Be³⁺ in a spherical cavity with a harmonic potential: local-energy bounds

In atomic units, H = −½∇² − 4/r + 2r² acts in the 3D continuum region r < 1.5, with ψ = 0 at r = 1.5. Bound E, the second level with ℓ = 1, from both sides. Levels are counted within that sector.

Bounds, including intermediate ones, are rounded outwards (lower ones down, upper ones up). Gaps and shortfalls come from the printed numbers.

The term 2r² is at least 0. Removing the wall at r = 1.5 lowers every level, to the Coulomb level n = 1 + 2 = 3, so E ≥ −4²/(2·3²) ≥ −0.8889. A share 0.39 of the kinetic energy holds −4/r above its level n = 2, −2/0.39. The other 0.61 sees the empty cavity, whose second level exceeds 13.26, so E ≥ 0.61·13.26 − 2/0.39 ≥ 2.960. The tangent 4/r ≤ (27/32)/r² + 128/27 turns the empty cavity's Bessel order 3/2 into 3/4. That function's second positive zero exceeds 6.652, so E ≥ 6.652²/4.5 − 128/27 ≥ 5.092.

Put r = 1.5x and write the radial function as r f(x). On 0 < x < 1,
  Hf = [−4x f″ − 16f′ − (48 − 81x³)f]/(18x).
The boundary condition is f(1) = 0. Any such f with one simple node and a bounded local energy e = Hf/f is the second eigenfunction of H − e, with eigenvalue 0, so E lies between the extremes of e. The node is put at x = 1/2. For e to stay finite, f needs f′(0) = −3f(0) (the cusp), f″(1) = −4f′(1) and f″(1/2) = −8f′(1/2).

The simplest choice is f = 9 − 27x − 2x² + 72x³ − 76x⁴ + 24x⁵ = (1 − x)(1 − 2x)(9 − 20x² + 12x³). Then e = (1376 − 960x + 153x² − 1620x⁴ + 972x⁵)/(162 − 360x² + 216x³), which is least at x = 1 and greatest near x = 0.68, so −79/18 ≤ E ≤ 9.3.

Degree 6 allows:
  f = (1 − x)(1 − 2x)(23 − 64x² + 60x³ − 16x⁴) = 23 − 69x − 18x² + 252x³ − 324x⁴ + 168x⁵ − 32x⁶,
  f′ = −69 − 36x + 756x² − 1296x³ + 840x⁴ − 192x⁵,
  f″ = −36 + 1512x − 3888x² + 3360x³ − 960x⁴,
  18x·Hf = 4032x − 17280x² + 26055x³ − 16917x⁴ − 2610x⁵ + 21948x⁶ − 26244x⁷ + 13608x⁸ − 2592x⁹,
  e = (1344 − 1728x + 813x² + 256x³ − 1728x⁴ + 1620x⁵ − 432x⁶)/(138 − 384x² + 360x³ − 96x⁴).
Expand both polynomials in x^j(1 − x)^(6 − j):
j | numerator | denominator | ratio
0 | 1344 | 138 | 9.74
1 | 6336 | 828 | 7.65
2 | 12333 | 1686 | 7.31
3 | 13108 | 1584 | 8.28
4 | 6798 | 750 | 9.06
5 | 1608 | 180 | 8.93
6 | 145 | 18 | 8.06
The denominators are positive, so f has no other zero and e is a weighted mean of the ratios. Rows 2 and 0 prove 7.31 ≤ E ≤ 9.74. Subdivision sharpens that to 7.91 ≤ E ≤ 9.74, with e least near x = 0.37.

Degree 8 does better:
  f = (1 − x)(1 − 2x)(15 − 30x² − 3x³ + 47x⁴ − 35x⁵ + 8x⁶) = 15 − 45x + 87x³ − 4x⁴ − 182x⁵ + 207x⁶ − 94x⁷ + 16x⁸,
  f′ = −45 + 261x² − 16x³ − 910x⁴ + 1242x⁵ − 658x⁶ + 128x⁷,
  f″ = 522x − 48x² − 3640x³ + 6210x⁴ − 3948x⁵ + 896x⁶,
  18x·Hf = 2160x − 6264x² − 2513x³ + 25667x⁴ − 35976x⁵ + 23431x⁶ − 1444x⁷ − 15510x⁸ + 16767x⁹ − 7614x¹⁰ + 1296x¹¹,
  e = (2160 + 216x − 6185x² + 6680x³ − 3566x⁴ − 627x⁵ + 3807x⁶ − 2835x⁷ + 648x⁸)/(270 − 540x² − 54x³ + 846x⁴ − 630x⁵ + 144x⁶).
Expand both polynomials in x^j(1 − x)^(8 − j):
j | numerator | denominator | ratio
0 | 2160 | 270 | 8.000
1 | 17496 | 2160 | 8.100
2 | 55807 | 7020 | 7.950
3 | 95066 | 11826 | 8.039
4 | 95819 | 11376 | 8.423
5 | 56729 | 6534 | 8.682
6 | 19571 | 2250 | 8.698
7 | 3716 | 432 | 8.602
8 | 298 | 36 | 8.278
Rows 2 and 6, rounded outwards, prove 7.949 ≤ E ≤ 8.699. Subdivision sharpens that to 8.000 ≤ E ≤ 8.590, with e least at x = 0.

The next level in the sector is Δ ≈ 12.3 higher. Polynomials that share a numerical solution's node, near x = 0.4950, are fitted to flatten e about its energy. Checked exactly, they give:
degree | lower | upper | gap/Δ | seconds
7 | 7.88 | 8.72 | 0.068 | 0.01
9 | 8.320 | 8.354 | 0.0028 | 0.02
11 | 8.3352 | 8.3364 | 9.8e-5 | 0.03
13 | 8.335762 | 8.335794 | 2.6e-6 | 0.04
16 | 8.33577823 | 8.33577835 | 9.8e-9 | 0.06

At E ≈ 8.336 the eigenfunction's series begins 1 − 3x − 0.151x² + 6.35x³ − 1.80x⁴ − 6.94x⁵, and f/15 begins 1 − 3x + 5.8x³ − 0.267x⁴ − 12.1x⁵. The printed f of degree 8 has ⟨r⟩ ≈ 0.8116, against 0.8150 for the eigenfunction (both uncertified). Its bounds are 0.048 Δ apart, while its mean energy is only 1.3e-4 Δ below E (from unrounded values). With the node held at 1/2, the fit of degree 16 gives only 7.98 ≤ E ≤ 8.61, a gap of 0.051 Δ. The comparison bounds fall short of the best upper bound by 0.75 Δ (free atom), 0.44 Δ (shared kinetic energy) and 0.26 Δ (inverse-square tangent).

Local-energy bounds on the same level with ∂ψ/∂r = −σψ at r = 1.5:
σ | lower | upper
0 | 3.783 | 3.784
0.7 | 4.455 | 4.456
7 | 6.967 | 6.968
∞ (ψ = 0) | 8.335 | 8.336